Ground-state positivity for four Pauli strings on two qubits

Each site has a spin ½ with Pauli matrices X, Y, Z, and a string is a product of these. Without a trial state, bound ⟨O⟩ from below in every ground state, for
  (a) H = 4Z₁X₂ − 2X₁Z₂ − Z₁Z₂ − Z₁Y₂
    O = Z₁Y₂
  (b) H = −3Z₁X₂ − 2X₁Z₂ + Z₁Z₂ + 3Z₁Y₂
    O = Z₁X₂
  (c) H = 3Z₁X₂ − X₁Z₂ − Z₁Z₂ − 3Z₁Y₂
    O = −Z₁X₂
  (d) H = −2Z₁X₂ − X₁Z₂ + 2Z₁Z₂ − Z₁Y₂
    O = Z₁Y₂

Lower bounds are rounded down. Percentages come from the rounded numbers as printed.

(a) No operator A can lower a ground state's energy E₀, so ⟨A†[H, A]⟩ = ⟨A†(H − E₀)A⟩ ≥ 0. Write Re for the Hermitian part. A commutator with H has mean 0 in any eigenstate. Take
  A₁ = 5Y₁ − 2iX₁Y₂ + 8iX₁X₂ − 4iZ₁Z₂ + iX₁Z₂
    [H, A₁] = −40iX₁X₂ − 50Y₁ − 20iZ₁Z₂ + 10iX₁Z₂ + 10iX₁Y₂
    Re(A₁†[H, A₁]) = −500 − 600Z₁X₂ − 100X₁Z₂ + 150Z₁Y₂
  A₂ = Z₁Z₂ + 4iZ₁ + 4X₁Y₂
    [H, A₂] = −8iY₂ + 14iX₂ − 16Y₁Z₂ − 4iY₁
    Re(A₂†[H, A₂]) = 112Z₁X₂ − 30Z₁Y₂ + 116X₁Z₂
  i[H, Z₂]/2 = 4Z₁Y₂ + Z₁X₂, whose mean is 0
Let W = Re(A₁†[H, A₁]) + Re(A₂†[H, A₂]) + 210(i[H, Z₂]/2), and compare it with O term by term:
operator | coefficient in W | in 960·O
Z₁Y₂ | 150 − 30 + 210·4 = 960 | 960
Z₁X₂ | −600 + 112 + 210 = −278 | 0
X₁Z₂ | −100 + 116 = 16 | 0
1 | −500 | 0
So 960·O = W + 500 + 278Z₁X₂ − 16X₁Z₂. As ⟨W⟩ ≥ 0 and no string's mean exceeds 1 in size, ⟨O⟩ ≥ (500 − 278 − 16)/960 = 103/480 ≥ 0.2145.

Numerically (uncertified) the mean is 0.239, of which the bound proves 90%.

(b) Take
  A₁ = 7X₁ + 8iY₁X₂ + iY₁Z₂
    [H, A₁] = −42iY₁X₂ − 46X₁ + 4Z₁ + 14iY₁Z₂ + 42iY₁Y₂
    Re(A₁†[H, A₁]) = −644 + 662Z₁X₂ + 4X₁Z₂ − 52Z₁Z₂ − 294Z₁Y₂ + 32X₁X₂
  i[H, Y₂]/2 = 3Z₁Z₂ − 2X₁X₂ + Z₁X₂, whose mean is 0
  i[H, Z₂]/2 = −3Z₁Y₂ − 3Z₁X₂, whose mean is 0
Let W = Re(A₁†[H, A₁]) + 16(i[H, Y₂]/2) − 98(i[H, Z₂]/2):
operator | in W | in 972·O
Z₁X₂ | 662 + 16 − 98·(−3) = 972 | 972
X₁Z₂ | 4 | 0
Z₁Z₂ | −52 + 16·3 = −4 | 0
Z₁Y₂ | −294 − 98·(−3) = 0 | 0
X₁X₂ | 32 + 16·(−2) = 0 | 0
1 | −644 | 0
So 972·O = W + 644 − 4X₁Z₂ + 4Z₁Z₂. Thus ⟨O⟩ ≥ (644 − 4 − 4)/972 = 53/81 ≥ 0.6543.

Numerically the mean is 0.698, of which the bound proves 94%.

(c) Take
  A₁ = 2X₁ − 3iY₁X₂
    [H, A₁] = 12iY₁X₂ − 18X₁ − 4iY₁Z₂ − 12iY₁Y₂
    Re(A₁†[H, A₁]) = −72 − 78Z₁X₂ + 8Z₁Z₂ + 24Z₁Y₂
  i[H, Y₂]/2 = −3Z₁Z₂ − X₁X₂ − Z₁X₂, whose mean is 0
  i[H, Z₂]/2 = 3Z₁Y₂ + 3Z₁X₂, whose mean is 0
Let W = 7Re(A₁†[H, A₁]) + 18(i[H, Y₂]/2) − 52(i[H, Z₂]/2):
operator | in W | in 720·O
Z₁X₂ | 7·(−78) + 18·(−1) − 52·3 = −720 | −720
Z₁Z₂ | 7·8 + 18·(−3) = 2 | 0
Z₁Y₂ | 7·24 − 52·3 = 12 | 0
X₁X₂ | 18·(−1) = −18 | 0
1 | 7·(−72) = −504 | 0
So 720·O = W + 504 − 2Z₁Z₂ − 12Z₁Y₂ + 18X₁X₂. Thus ⟨O⟩ ≥ (504 − 2 − 12 − 18)/720 = 59/90 ≥ 0.6555.

Numerically the mean is 0.695, of which the bound proves 94%.

(d) Take
  A₁ = 2Y₁ − 3iX₁Y₂ − 5iX₁X₂ − 3iZ₁Z₂ − iX₁Z₂
    [H, A₁] = 8iX₁X₂ − 16Y₁ + 2Y₂ − 4iZ₁Z₂ − 8iX₁Z₂ + 4iX₁Y₂
    Re(A₁†[H, A₁]) = −64 + 102Z₁X₂ + 8Y₁Y₂ − 50X₁Z₂ + 56Z₁Y₂ + 2X₁X₂
  A₂ = Z₁Z₂ − 2iZ₁ + 2X₁Y₂
    [H, A₂] = 4iY₂ + 2iX₂ + 4Y₁Z₂ − 2iY₁
    Re(A₂†[H, A₂]) = −8Z₁X₂ − 6Z₁Y₂ + 10X₁Z₂
  i[H, Z₂]/2 = −2Z₁Y₂ + Z₁X₂, whose mean is 0
Let W = Re(A₁†[H, A₁]) + 5Re(A₂†[H, A₂]) − 59(i[H, Z₂]/2):
operator | in W | in 144·O
Z₁Y₂ | 56 + 5·(−6) − 59·(−2) = 144 | 144
Z₁X₂ | 102 + 5·(−8) − 59 = 3 | 0
Y₁Y₂ | 8 | 0
X₁Z₂ | −50 + 5·10 = 0 | 0
X₁X₂ | 2 | 0
1 | −64 | 0
So 144·O = W + 64 − 3Z₁X₂ − 8Y₁Y₂ − 2X₁X₂. Thus ⟨O⟩ ≥ (64 − 3 − 8 − 2)/144 = 17/48 ≥ 0.3541.

Numerically the mean is 0.380, of which the bound proves 93%.